A wire network of seven cells at flux 1/8 per square

· 1 2 · ·
· 3 3 3 ·
4 3 3 3 ·
5 3 6 7 7

Equal digits mark the unit squares of one cell, and thin wires follow the cells' outlines. With f = 1/8 flux quanta per square, bound the lowest eigenvalue λ of (−i d/ds − a)², where a is the vector potential along a wire and junctions are Kirchhoff. In a superconductor, λ sets the Little–Parks shift of Tc.

Bounds are rounded outwards (lower ones down, upper ones up). Percentages come from the printed bounds.

From the picture's lower left corner, the junctions are at A(2, 4), B(1, 3), C(2, 3), D(3, 3), E(1, 2), F(0, 1), G(1, 1), H(3, 1), I(4, 1), J(1, 0), K(2, 0), L(3, 0). A ring of length P whose flux is δ from an integer costs at least (2πδ/P)². Share out each wire's kinetic energy among rings:

cells enclosed | wires | P | flux | level | share | share×level ≥
1 | AB AC BC | 4 | 1/8 | π²/256 | 5/12 | 0.0160
2 | AC AD CD | 4 | 1/8 | π²/256 | 1/3 | 0.0128
3 | BC BE CD DI EG GJ HI HK JK | 12 | 7/8 | π²/2304 | 1/12 | 0.0003
4 | EF EG FG | 4 | 1/8 | π²/256 | 1/3 | 0.0128
5 | FG FJ GJ | 4 | 1/8 | π²/256 | 5/12 | 0.0160
6 | HK HL KL | 4 | 1/8 | π²/256 | 1/4 | 0.0096
7 | HI HL IL | 6 | 1/4 | π²/144 | 1/6 | 0.0114
1, 2 | AB AD BC CD | 6 | 1/4 | π²/144 | 1/12 | 0.0057
4, 5 | EF EG FJ GJ | 6 | 1/4 | π²/144 | 1/12 | 0.0057
6, 7 | HI HK IL KL | 8 | 3/8 | 9π²/1024 | 1/6 | 0.0144
1, 2, 3, 4, 5 | AB AD BE DI EF FJ HI HK JK | 16 | 11/8 | 9π²/4096 | 1/12 | 0.0018
1, 2, 3, 4, 7 | AB AD BE DI EF FG GJ HK HL IL JK | 20 | 3/2 | π²/400 | 1/12 | 0.0020
1, 2, 3, 6, 7 | AB AD BE DI EG GJ IL JK KL | 16 | 3/2 | π²/256 | 1/4 | 0.0096
2, 3, 4, 5, 7 | AC AD BC BE DI EF FJ HK HL IL JK | 20 | 3/2 | π²/400 | 1/12 | 0.0020
3, 4, 5, 6, 7 | BC BE CD DI EF FJ IL JK KL | 16 | 3/2 | π²/256 | 1/4 | 0.0096
1, 2, 3, 4, 5, 6 | AB AD BE DI EF FJ HI HL JK KL | 16 | 3/2 | π²/256 | 1/12 | 0.0032

No wire's shares may exceed 1 in all, and each wire collects share×level from every ring through it. The phase θ is for later.

wire | cells beside it | ℓ | θ = 2πf∫x dy | share used | cost per probability
AB | 1 | 2 | −π/4 | 1 | 0.0160 + 0.0057 + 0.0018 + 0.0020 + 0.0096 + 0.0032 = 0.0383
AC | 1, 2 | 1 | −π/2 | 5/6 | 0.0160 + 0.0128 + 0.0020 = 0.0308
AD | 2 | 2 | −3π/4 | 1 | 0.0128 + 0.0057 + 0.0018 + 0.0020 + 0.0096 + 0.0020 + 0.0032 = 0.0371
BC | 1, 3 | 1 | 0 | 11/12 | 0.0160 + 0.0003 + 0.0057 + 0.0020 + 0.0096 = 0.0336
BE | 3 | 1 | −π/4 | 11/12 | 0.0003 + 0.0018 + 0.0020 + 0.0096 + 0.0020 + 0.0096 + 0.0032 = 0.0285
CD | 2, 3 | 1 | 0 | 3/4 | 0.0128 + 0.0003 + 0.0057 + 0.0096 = 0.0284
DI | 3 | 3 | −2π | 11/12 | 0.0003 + 0.0018 + 0.0020 + 0.0096 + 0.0020 + 0.0096 + 0.0032 = 0.0285
EF | 4 | 2 | 0 | 1 | 0.0128 + 0.0057 + 0.0018 + 0.0020 + 0.0020 + 0.0096 + 0.0032 = 0.0371
EG | 3, 4 | 1 | −π/4 | 3/4 | 0.0003 + 0.0128 + 0.0057 + 0.0096 = 0.0284
FG | 4, 5 | 1 | 0 | 5/6 | 0.0128 + 0.0160 + 0.0020 = 0.0308
FJ | 5 | 2 | 0 | 1 | 0.0160 + 0.0057 + 0.0018 + 0.0020 + 0.0096 + 0.0032 = 0.0383
GJ | 3, 5 | 1 | −π/4 | 11/12 | 0.0003 + 0.0160 + 0.0057 + 0.0020 + 0.0096 = 0.0336
HI | 3, 7 | 1 | 0 | 7/12 | 0.0003 + 0.0114 + 0.0144 + 0.0018 + 0.0032 = 0.0311
HK | 3, 6 | 2 | −π/2 | 3/4 | 0.0003 + 0.0096 + 0.0144 + 0.0018 + 0.0020 + 0.0020 = 0.0301
HL | 6, 7 | 1 | −3π/4 | 2/3 | 0.0096 + 0.0114 + 0.0020 + 0.0020 + 0.0032 = 0.0282
IL | 7 | 4 | −5π/4 | 1 | 0.0114 + 0.0144 + 0.0020 + 0.0096 + 0.0020 + 0.0096 = 0.0490
JK | 3 | 1 | 0 | 11/12 | 0.0003 + 0.0018 + 0.0020 + 0.0096 + 0.0020 + 0.0096 + 0.0032 = 0.0285
KL | 6 | 1 | 0 | 1 | 0.0096 + 0.0144 + 0.0096 + 0.0096 + 0.0032 = 0.0464

The cheapest wire bounds the whole, so λ ≥ 0.0282, set by HL. From above, London's trial state has constant modulus. If its phase winds (0, 0, 1, 0, 0, 0, 0) times around the cells, its loop currents 2πj obey Kirchhoff's equations, with lengths as resistances and winding − flux as the source:

4j₁ − j₂ − j₃ = −1/8
−j₁ + 4j₂ − j₃ = −1/8
−j₁ − j₂ + 12j₃ − j₄ − j₅ − 2j₆ − j₇ = 1 − 7/8
−j₃ + 4j₄ − j₅ = −1/8
−j₃ − j₄ + 4j₅ = −1/8
−2j₃ + 4j₆ − j₇ = −1/8
−j₃ − j₆ + 6j₇ = −1/4

Thus j ≈ (−0.048047, −0.048047, −0.019141, −0.048047, −0.048047, −0.054297, −0.053906), and Σj×(right side) ≈ 0.04189. Times 4π², over the total length 28, this gives λ ≤ 0.05907. The windings (0, 0, 2, 0, 0, 0, 0) give the next-lowest value, 0.1572.

Solving on each wire gives an exact count. The levels below k² number Σ⌊kℓ/π⌋ plus the negative pivots of the Hermitian matrix with diagonal Σ cot kℓ and off-diagonals −Σexp(iθ)/sin kℓ.

Here every kℓ is below π, so only the pivots count.

k | pivots, A to L | count
0.2389 | 7.97, 9.55, 7.35, 2.85, 6.54, 7.25, 5.69, 10.1, 3.14, 4.38, 4.91, 0.0067 | 0
0.239 | 7.96, 9.55, 7.34, 2.85, 6.54, 7.24, 5.69, 10.1, 3.13, 4.38, 4.90, −0.00052 | 1

The count gives 0.057073 ≤ λ ≤ 0.057121. The rings reach 49% of that upper bound, and London's exceeds it by 3.4%.

The three methods at this and other fields:

flux f | rings' bound, best shares | λ | London's bound | windings
1/20 | 0.0212 | 0.0397 to 0.0398 | 0.0425 | (0, 0, 0, 0, 0, 0, 0)
1/10 | 0.0221 | 0.0348 to 0.0349 | 0.0353 | (0, 0, 1, 0, 0, 0, 0)
1/8 | 0.0300 | 0.057073 to 0.057121 | 0.0591 | (0, 0, 1, 0, 0, 0, 0)
1/5 | 0.0371 | 0.133 to 0.134 | 0.141 | (0, 0, 2, 0, 0, 0, 0)
3/10 | 0.0380 | 0.175 to 0.176 | 0.256 | (0, 0, 3, 0, 0, 0, 1)
2/5 | 0.0290 | 0.148 to 0.149 | 0.364 | (0, 1, 3, 0, 1, 0, 1)
1/2 | 0.0579 | 0.144 to 0.145 | 0.382 | (0, 1, 4, 0, 1, 0, 1)